Replacing the long-range repulsion in a 12-dot piece of the triangular lattice by a short-range lower bound

The dots, with one orbital each, lie on a triangular grid:

   1
 2   3   4   5   6
       7   8       9
            10  11  12

The 17 nearest-neighbour bonds are 1–2–3–4–5–6, 7–8, 10–11–12, 1–3, 3–7, 4–7, 4–8, 5–8, 6–9, 8–10, 9–11 and 9–12. The Hamiltonian is H = −t Σ hᵢⱼ + U Σ nᵢ↑nᵢ↓ + Σ Vᵢⱼnᵢnⱼ, where hᵢⱼ = Σσ (c†ᵢσ cⱼσ + h.c.) hops along a bond. Here t = 1 and U = 4, so energies are in units of t. The last sum has each pair of dots once. At r spacings apart, Vᵢⱼ is 2/r rounded to 0.01.

E₀ is the lowest energy of this finite extended Hubbard model with three electrons. How much of the repulsion can a short-range model keep, while staying below it as an operator?

Bounds are rounded outwards (lower ones down, upper ones up), and the uniform repulsion W is rounded down. Errors come from the printed numbers.

Up to one-body terms the repulsion is ½Σᵢⱼ Vᵢⱼnᵢnⱼ, with Vᵢᵢ = U. Some of its rows are:
dot 1: 4.00, 2.00, 2.00, 1.15, 0.76, 0.55, 1.00, 0.76, 0.46, 0.55, 0.46, 0.38
dot 2: 2.00, 4.00, 2.00, 1.00, 0.67, 0.50, 1.15, 0.76, 0.44, 0.58, 0.46, 0.38
dot 3: 2.00, 2.00, 4.00, 2.00, 1.00, 0.67, 2.00, 1.15, 0.55, 0.76, 0.58, 0.46
dot 4: 1.15, 1.00, 2.00, 4.00, 2.00, 1.00, 2.00, 2.00, 0.76, 1.00, 0.76, 0.58
dot 5: 0.76, 0.67, 1.00, 2.00, 4.00, 2.00, 1.15, 2.00, 1.15, 1.15, 1.00, 0.76
dot 6: 0.55, 0.50, 0.67, 1.00, 2.00, 4.00, 0.76, 1.15, 2.00, 1.00, 1.15, 1.00

Put xᵢ = nᵢ − ρᵢ, with ρ = (0.23, 0.23, 0.39, 0.35, 0.18, 0.08, 0.27, 0.28, 0.32, 0.08, 0.29, 0.3) rounded from the density of H's numerical ground state, so that Σxᵢ = 0; all eigenvalues below are on such neutral vectors. If V − W is positive semidefinite on them, dropping ½x·(V − W)x can only lower the energy. This is Onsager's argument, and it leaves the repulsion W and a one-body potential. The simpler model's ground state, tried in the full H, also gives an upper bound. A uniform on-site W can be as large as V's least eigenvalue, 1.236, whose charge pattern is (0.05, 0.01, −0.18, −0.03, 0.41, −0.34, 0.29, −0.53, 0.30, 0.35, −0.31, −0.01). With W = 1.23, the dropped term's mean in H's numerical ground state is spread over V's eigenvectors as follows.

eigenvalue v | ⟨x²⟩ along it | ½(v − 1.23)⟨x²⟩
1.236 | 0.2195 | 0.001
1.339 | 0.2977 | 0.016
1.572 | 0.2506 | 0.043
1.671 | 0.2664 | 0.059
1.928 | 0.2587 | 0.090
2.052 | 0.2645 | 0.109
2.374 | 0.2271 | 0.130
3.027 | 0.1893 | 0.170
3.973 | 0.1351 | 0.185
5.058 | 0.1230 | 0.235
7.478 | 0.0427 | 0.133

A small semidefinite program then chooses, for each of three ranges, a W that is positive semidefinite on neutral vectors and makes that mean nearly least, and V − W ⪰ 0 is checked exactly after rounding. The longest-ranged W is not shown. The table has each entry where some W isn't 0.

dot or pair | V | W on-site | W up to one bond
1 | 4.00 | 1.88 | 3.17
2 | 4.00 | 1.88 | 3.20
3 | 4.00 | 1.25 | 2.56
4 | 4.00 | 1.45 | 2.30
5 | 4.00 | 1.23 | 2.54
6 | 4.00 | 0.38 | 2.44
7 | 4.00 | 1.49 | 2.24
8 | 4.00 | 1.15 | 2.32
9 | 4.00 | 1.57 | 2.61
10 | 4.00 | 0.61 | 2.27
11 | 4.00 | 1.59 | 2.48
12 | 4.00 | 2.03 | 2.94
1–2 | 2.00 | 0 | 1.35
1–3 | 2.00 | 0 | 0.98
2–3 | 2.00 | 0 | 0.98
3–4 | 2.00 | 0 | 0.53
3–7 | 2.00 | 0 | 0.52
4–5 | 2.00 | 0 | 0.70
4–7 | 2.00 | 0 | 0.47
4–8 | 2.00 | 0 | 0.59
5–6 | 2.00 | 0 | 0.74
5–8 | 2.00 | 0 | 0.64
6–9 | 2.00 | 0 | 0.70
7–8 | 2.00 | 0 | 0.62
8–10 | 2.00 | 0 | 0.61
9–11 | 2.00 | 0 | 0.70
9–12 | 2.00 | 0 | 0.88
10–11 | 2.00 | 0 | 0.59
11–12 | 2.00 | 0 | 0.80

Each interacting model's energy is certified by Cholesky factorization in every spin sector, in about 0.04 s. The best determinant found gives −5.264, which is 0.159 above the last row's upper bound. Errors are measured from that bound, as shares of this correlation energy.

W | largest eigenvalue of V − W | dropped term's mean in H's state | Σ⟨nᵢ↑nᵢ↓⟩ in the simpler model | E₀ ≥ | E₀ ≤ | lower bound's error
none (Hartree) | 7.48 | 2.570 | 0.16 | −8.290 | −4.917 | 1803%
uniform on-site | 6.25 | 1.171 | 0.11 | −6.746 | −5.183 | 832%
on-site | 5.96 | 0.897 | 0.11 | −6.558 | −5.036 | 714%
up to one bond | 2.94 | 0.258 | 0.07 | −5.694 | −5.407 | 170%
up to two bonds | 0.43 | 0.079 | 0.07 | −5.503 | −5.422 | 50%
all of V | 0.00 | 0.000 | 0.07 | −5.424 | −5.423 | –

Cutting V off in the fluctuations x, while keeping the one-body potential, isn't safe. Taking U alone or U and the bonds' Vᵢⱼ as W leaves least eigenvalues of −2.76 and −3.16 in V − W, and gives energies of about −3.498 and −5.181, both above E₀.